Random springs in a harmonic kagome lattice: the zero-point energy

Atoms of mass 1 on an infinite kagome lattice move in two dimensions. A spring along the unit vector d costs ½K(d·(x_i − x_j))², with K = 3 to first neighbours (2 springs per atom) and K = 1 to second neighbours (2 springs per atom). Independently, with probability 1/4, each spring has its stiffness multiplied by 1/9.
Bound the quantum ground-state energy per atom, e, with ħ = 1.

Bounds and ranges, including those in percent, are rounded outwards (lower ends down, upper ends up). Gaps and other percentages come from the printed bounds.

Let ξ = 1 or 1/9 be the factor on a spring's stiffness, so that ξ_k = ⟨ξᵏ⟩ = 7/9, 61/81, 547/729, 4921/6561. With D the force-constant matrix in mass-weighted coordinates, e = ½ tr √D per atom. This is 2.6643 to 2.6647 if every ξ = 1, and 0.8881 to 0.8883 if every ξ = 1/9. It is jointly concave in the ξ's and, as a trace norm, jointly convex in their square roots. By Jensen's inequality, the uniform crystal with ξ = 7/9 gives e ≤ 2.350, and that with ξ = 25/36 = ⟨√ξ⟩² gives e ≥ 2.220. The latter is also the energy of two pure domains, up to rounding.

At most μ₀ = 2 modes per atom can have ω > 0. The moments μ_k = tr Dᵏ per atom are sums over closed walks on the springs. Staying on one has the weight K(1/m_i + 1/m_j), and stepping to another at the same atom ±K/m times the cosine of their angle. Using one spring j times brings a factor ξ_j:
μ₁ = 16ξ₁ = 112/9
μ₂ = 80ξ₂ + 96ξ₁² = 9584/81
μ₃ = 448ξ₃ + 1440ξ₁ξ₂ + (715/2)ξ₁³ = 655039/486
μ₄ = 2624ξ₄ + 10752ξ₁ξ₃ + 5250ξ₂² + 12112ξ₁²ξ₂ + 382ξ₁⁴ ≈ 16878.11

Now 2e sums ω over the modes, and μ_k sums ω²ᵏ. By Hölder's inequality, e ≤ ½√(μ₀μ₁) ≤ 2.4945 and e ≥ ½√(μ₁³/μ₂) ≥ 2.0179. Polynomials that are nonnegative for ω ≥ 0 and have no odd power beyond ω, summed over the modes, do better:
(ω − 1.5)²(ω − 3.5)²(ω² + 10ω + 30.25) = ω⁶ − 34.25ω⁴ + 576.4375ω² − 1312.5ω + 833.765625 ≥ 0, so 2625e ≤ 833.765625μ₀ + 576.4375μ₁ − 34.25μ₂ + μ₃, or e ≤ 2.3377.
ω(ω − 3)⁴(ω³ + 12ω² + 52.2ω + 86.4) = ω⁸ − 37.8ω⁶ + 567ω⁴ − 5103ω² + 6998.4ω ≥ 0, so 13996.8e ≥ 5103μ₁ − 567μ₂ + 37.8μ₃ − μ₄, or e ≥ 2.1780.

Such polynomials with n double roots need the moments up to μ_2n, and the best roots are Gauss nodes. The moments are exact, from an expansion in the fluctuations of ξ with the listed number of terms.
n | μ_2n/μ_(2n−1) | terms | e ≥ | e ≤ | gap/upper bound | seconds from n − 1 to n
2 | 12.5 | 2646 | 2.209 | 2.336 | 5.4% | 0.007
3 | 13.8 | 32234 | 2.262 | 2.312 | 2.2% | 0.06
4 | 14.5 | 385262 | 2.2810 | 2.3053 | 1.1% | 1
In all, 2.2810 ≤ e ≤ 2.3053.

The random mixture lies 2.7% to 3.9% above two pure domains. At other probabilities, with n = 3 or the domains for the lower bound:
probability | μ₁ | μ₂ | e ≥ | e ≤ | excess over domains
0.1 | 656/45 | 151.79 | 2.494 | 2.535 | 0.2% to 2.0%
0.5 | 80/9 | 5680/81 | 1.832 | 1.902 | 3.1% to 7.1%
0.75 | 16/3 | 848/27 | 1.352 | 1.434 | 1.4% to 7.7%
0.9 | 3.2 | 2864/225 | 1.065 (domains) | 1.124 | at most 5.5%